A one-dimensional cluster A₃BC with contact forces

The real line holds three bosons A of mass 1, one particle B of mass 2 and one particle C of mass 2. H = Σpᵢ²/2mᵢ + Σgᵢⱼδ(xᵢ − xⱼ) over ten pairs (ħ = 1), where g(AA) = 0, g(AB) = −2, g(AC) = −1 and g(BC) = −2. Is A₃BC stable, and where is the bottom E of its spectrum?

Decimal bounds, including those on the margin of stability, are rounded outwards (lower ones down, upper ones up). Percentages come from the printed bounds.

A pair of reduced mass μ has the cusp exp(−κ|x|), with κ = −μg: κ(AA) = 0 × 1/2 = 0, κ(AB) = 2 × 2/3 = 4/3, κ(AC) = 1 × 2/3 = 2/3 and κ(BC) = 2 × 1 = 2. So AB is bound at −½ × 4/3 × 2 = −4/3, AC is bound at −½ × 2/3 × 1 = −1/3 and BC is bound at −½ × 2 × 2 = −2.

Hall–Post: the internal kinetic energy is the sum of the pairs' relative ones with weights (mᵢ + mⱼ)/7, and each weight divides that pair's energy. That gives E ≥ −3 × (4/3)/(3/7) − 3 × (1/3)/(3/7) − 2/(4/7) = −91/6 ≥ −15.1667.

Barta: E is at least the least Hψ/ψ of any positive ψ. The product ψ of the ten cusps cancels every δ, and decays in each gap at the rate a = Σκ of the pairs spanning it. With vᵢ = −∂ᵢ ln ψ/mᵢ, the ten orderings up to reflection have
ordering | a | v | Hψ/ψ = −Σ½mv² | probability
AAABC | 2, 4, 6, 4 | −2, −2, −2, 1, 2 | −11 | 21/260
AAACB | 2, 4, 6, 6 | −2, −2, −2, 0, 3 | −15 | 7/130
AABAC | 2, 4, 14/3, 4 | −2, −2, −1/3, 2/3, 2 | −25/3 | 27/260
AABCA | 2, 4, 14/3, 2 | −2, −2, −1/3, 4/3, 2 | −71/9 | 27/130
AACAB | 2, 4, 16/3, 6 | −2, −2, −2/3, −2/3, 3 | −41/3 | 63/1040
AACBA | 2, 4, 16/3, 2 | −2, −2, −2/3, 5/3, 2 | −83/9 | 189/1040
ABAAC | 2, 16/3, 14/3, 4 | −2, −5/3, 2/3, 2/3, 2 | −83/9 | 81/1040
ABACA | 2, 16/3, 14/3, 2 | −2, −5/3, 2/3, 4/3, 2 | −79/9 | 81/520
ACAAB | 2, 14/3, 16/3, 6 | −2, −4/3, −2/3, −2/3, 3 | −119/9 | 27/520
BAAAC | 6, 16/3, 14/3, 4 | −3, 2/3, 2/3, 2/3, 2 | −41/3 | 27/1040
The least value, in AAACB, proves E ≥ −15. The probabilities go as 1/Πa, and averaging gives E ≤ −639/65 ≤ −9.8307.

The v need not be a gradient. Squaring ∂ᵢ + mᵢvᵢ proves E ≥ −max Σ½mv² whenever the separation speeds of two neighbours, before and after their exchange, add up to at least −2g: 0 for AA, 4 for AB, 2 for AC and 4 for BC. The optimum rounds to this, with v reversed and negated in mirror images.
ordering | v | Σ½mv²
AAABC | −1.83, −1.83, −1.83, 0.59, 2.16 | 10.03705
AAACB | −1.64, −1.64, −1.64, 0.02, 2.45 | 10.0373
AABAC | −2.17, −2.17, −0.5, 1.08, 2.13 | 10.079
AABCA | −2.23, −2.23, −0.42, 1.44, 2.39 | 10.07895
AACAB | −1.78, −1.78, −0.63, −0.29, 2.54 | 10.05895
AACBA | −2.03, −2.03, −0.71, 1.43, 2.6 | 10.0499
ABAAC | −2.49, −1.53, 0.8, 0.8, 1.99 | 10.04105
ABACA | −2.58, −1.51, 0.68, 1.36, 2.17 | 10.04355
ACAAB | −1.92, −1.22, −0.37, −0.37, 2.56 | 10.0221
BAAAC | −2.54, 0.5, 0.5, 0.5, 1.8 | 10.0666
In AABCA, for instance, AA has 2 × 0 = 0, AB has 1.81 + 2.19 = 4 with ABACA, BC has 1.86 + 2.14 = 4 with AACBA and CA has 0.95 + 1.05 = 2 with AABAC. Hence E ≥ −10.079.

For an upper bound, let the rate in a gap depend freely on the two groups that it separates: a = 2.2 for A–A₂BC, 5.5 for B–A₃C, 4.1 for C–A₃B, 4.1 for A₂–ABC, 5.3 for AB–A₂C, 4.9 for AC–A₂B and 5.7 for BC–A₃.
ordering | probability | v | Σ½mv² | contacts Σga
AAABC | 0.0870 | −2.2, −1.9, −1.6, 0.8, 2.05 | 10.35 | −11.4 − 8.2 = −19.6
AAACB | 0.0649 | −2.2, −1.9, −1.6, 0.1, 2.75 | 13.08 | −5.7 − 11 = −16.7
AABAC | 0.1012 | −2.2, −1.9, −0.4, 0.8, 2.05 | 8.908 | −8.2 − 9.8 − 4.1 = −22.1
AABCA | 0.1887 | −2.2, −1.9, −0.4, 1.35, 2.2 | 8.628 | −8.2 − 9.8 − 2.2 = −20.2
AACAB | 0.0698 | −2.2, −1.9, −0.6, −0.2, 2.75 | 12.17 | −4.1 − 5.3 − 11 = −20.4
AACBA | 0.1744 | −2.2, −1.9, −0.6, 1.55, 2.2 | 9.408 | −4.1 − 10.6 − 4.4 = −19.1
ABAAC | 0.0783 | −2.2, −1.55, 0.4, 0.8, 2.05 | 9.425 | −4.4 − 10.6 − 4.1 = −19.1
ABACA | 0.1460 | −2.2, −1.55, 0.4, 1.35, 2.2 | 9.145 | −4.4 − 10.6 − 4.9 − 2.2 = −22.1
ACAAB | 0.0584 | −2.2, −1.35, −0.4, −0.2, 2.75 | 11.91 | −2.2 − 4.9 − 11 = −18.1
BAAAC | 0.0313 | −2.75, 0.2, 0.4, 0.8, 2.05 | 12.19 | −11 − 4.1 = −15.1
The unrounded entries give E ≤ −9.9258, and sums of 3, 8 and 24 such functions, with identical particles told apart and then symmetrized, give −9.9565, −9.9712 and −9.9756 (2.9 s).

Against E ≤ −9.9756, relative gaps are 52% for Hall–Post, 50% for Barta and 0.78% for the unrounded v, whose bound is −10.0533 (50 ms). Uncertified, the optimum's multipliers (and the trial state) give probability 0.170 (0.181) to AABCA, 0.164 (0.169) to AACBA and 0.135 (0.143) to ABACA, the trial state's three likeliest orderings, while ⟨δ⟩ is 0.99 (1.02) for AA, 1.76 (1.73) for AB, 1.46 (1.48) for AC and 2.59 (2.56) for BC.

The same bound on the fragments gives thresholds of at least −7.2696 for A + A₂BC, at least −4.5756 for A₂ + ABC, at least −4.2107 for C + A₃B, at least −3.0786 for AC + A₂B, at least −2.0197 for AB + A₂C, −2 for BC + A₃ and at least −1.0527 for B + A₃C. So A₃BC is stable, by at least 2.7060, or about 27% of |E|.